Three lower bounds compared for a three-term power-law potential in three dimensions

A particle in three dimensions has H = −∇² + V with V = r² + r/2 + 14/r² (ħ²/2m = 1). E₀ is its lowest energy with angular momentum ℓ = 2. Bound E₀ by a solvable potential, by a factorization and by Temple's inequality.

Bounds are rounded outwards (lower ones down, upper ones up), and energy variances are rounded up. Gaps, percentages and ratios of misses come from the rounded numbers as printed.

Writing ψ = r²Yf(r), with Y a spherical harmonic, makes f a radial function in 7 dimensions, with ∇²f = f″ + 6f′/r and weight r⁶.

The isotonic potential V₀ = r² + 189/(16r²) has levels eₙ = 4n + 21/2. Since
  r²(V − V₀ − 77/50) = r³/2 − 77r²/50 + 35/16 = (r − 2)²(r/2 + 5/22) + (64/275)(r − 75/32)² ≥ 0
min–max gives E₀ ≥ 21/2 + 77/50 = 301/25.

For real W(r), integrating ‖f′ + Wf‖² by parts gives H = A†A + U, with A = d/dr + W and U = V + div W − W², where div W = W′ + 6W/r (it is enough to treat f that vanish near r = 0). As A†A ≥ 0, E₀ ≥ inf U, and a number lies under U if the difference can be written with no negative term. With W = kr + b + a/r, U = (1 − k²)r² + (1/2 − 2bk)r − 2ak − b² + 7k + (6b − 2ab)/r + (−a² + 5a + 14)/r², and inf U is largest near a = −2.00, b = 0.122 and k = 1.00. For W = r + 2/15 − 2/r,
  div W = 7 + 4/(5r) − 10/r² and W² = r² + 4r/15 − 896/225 − 8/(15r) + 4/r²
  U = 7r/30 + 2471/225 + 4/(3r)
  r(U − 907/75) = 7r²/30 − 10r/9 + 4/3 = (7/30)(r − 50/21)² + 2/189 ≥ 0
so E₀ ≥ 907/75 > 12.093.

Let E₁ be the next level in this sector. The isotonic potential V₀ = r² + 39/(4r²) has levels eₙ = 4n + 10. Since
  r²(V − V₀ − 15/8) = r³/2 − 15r²/8 + 17/4 = (r − 5/2)²(r/2 + 5/8) + 11/32 ≥ 0
min–max gives E₁ ≥ 14 + 15/8 = 127/8. If E₁ ≥ ρ, then (H − E₀)(H − ρ) ≥ 0, so a state of mean energy η < ρ and variance σ² gives Temple's bounds η − σ²/(ρ − η) ≤ E₀ ≤ η.

For f = φ = r^(11/2) e^(−4r), (H + 16)f = (r² + r/2 + 68/r − 175/(4r²))φ. Averaging over the normalized φ², ⟨rⁿ⁺¹⟩/⟨rⁿ⟩ = (n + 18)/8, so ⟨1/r⁴⟩ = 128/1785, ⟨1/r³⟩ = 32/255, ⟨1/r²⟩ = 4/17, ⟨1/r⟩ = 8/17, ⟨r⟩ = 9/4, ⟨r²⟩ = 171/32, ⟨r³⟩ = 855/64 and ⟨r⁴⟩ = 17955/512. Then
  (f, (H + 16)f) = ⟨r² + r/2 + 68/r − 175/(4r²)⟩ = 171/32 + 9/8 + 32 − 175/17 = 15327/544
  ‖(H + 16)f‖² = ⟨r⁴ + r³ + r²/4 + 136r − 39/2 − 175/(4r) + 4624/r² − 5950/r³ + 30625/(16r⁴)⟩ = 17955/512 + 855/64 + 171/128 + 306 − 39/2 − 350/17 + 1088 − 2240/3 + 7000/51 = 406663/512
so η = −16 + 15327/544 = 6623/544 and σ² = 406663/512 − (15327/544)² < 0.454. Thus E₀ ≥ 6623/544 − 0.454/(127/8 − 6623/544) > 12.051.

So 12.093 ≤ E₀ ≤ 12.175, a gap of 2.2% of the height above the bottom of the well (3.70). Numerically (uncertified) E₀ ≈ 12.1316. On the same scale the lower bounds 12.040, 12.093 and 12.051 miss it by 2.5%, 1.0% and 2.2%, and the upper by 1.2%. Here the factorization comes 0.0806/0.0386 ≈ 2.1 times closer than Temple's inequality.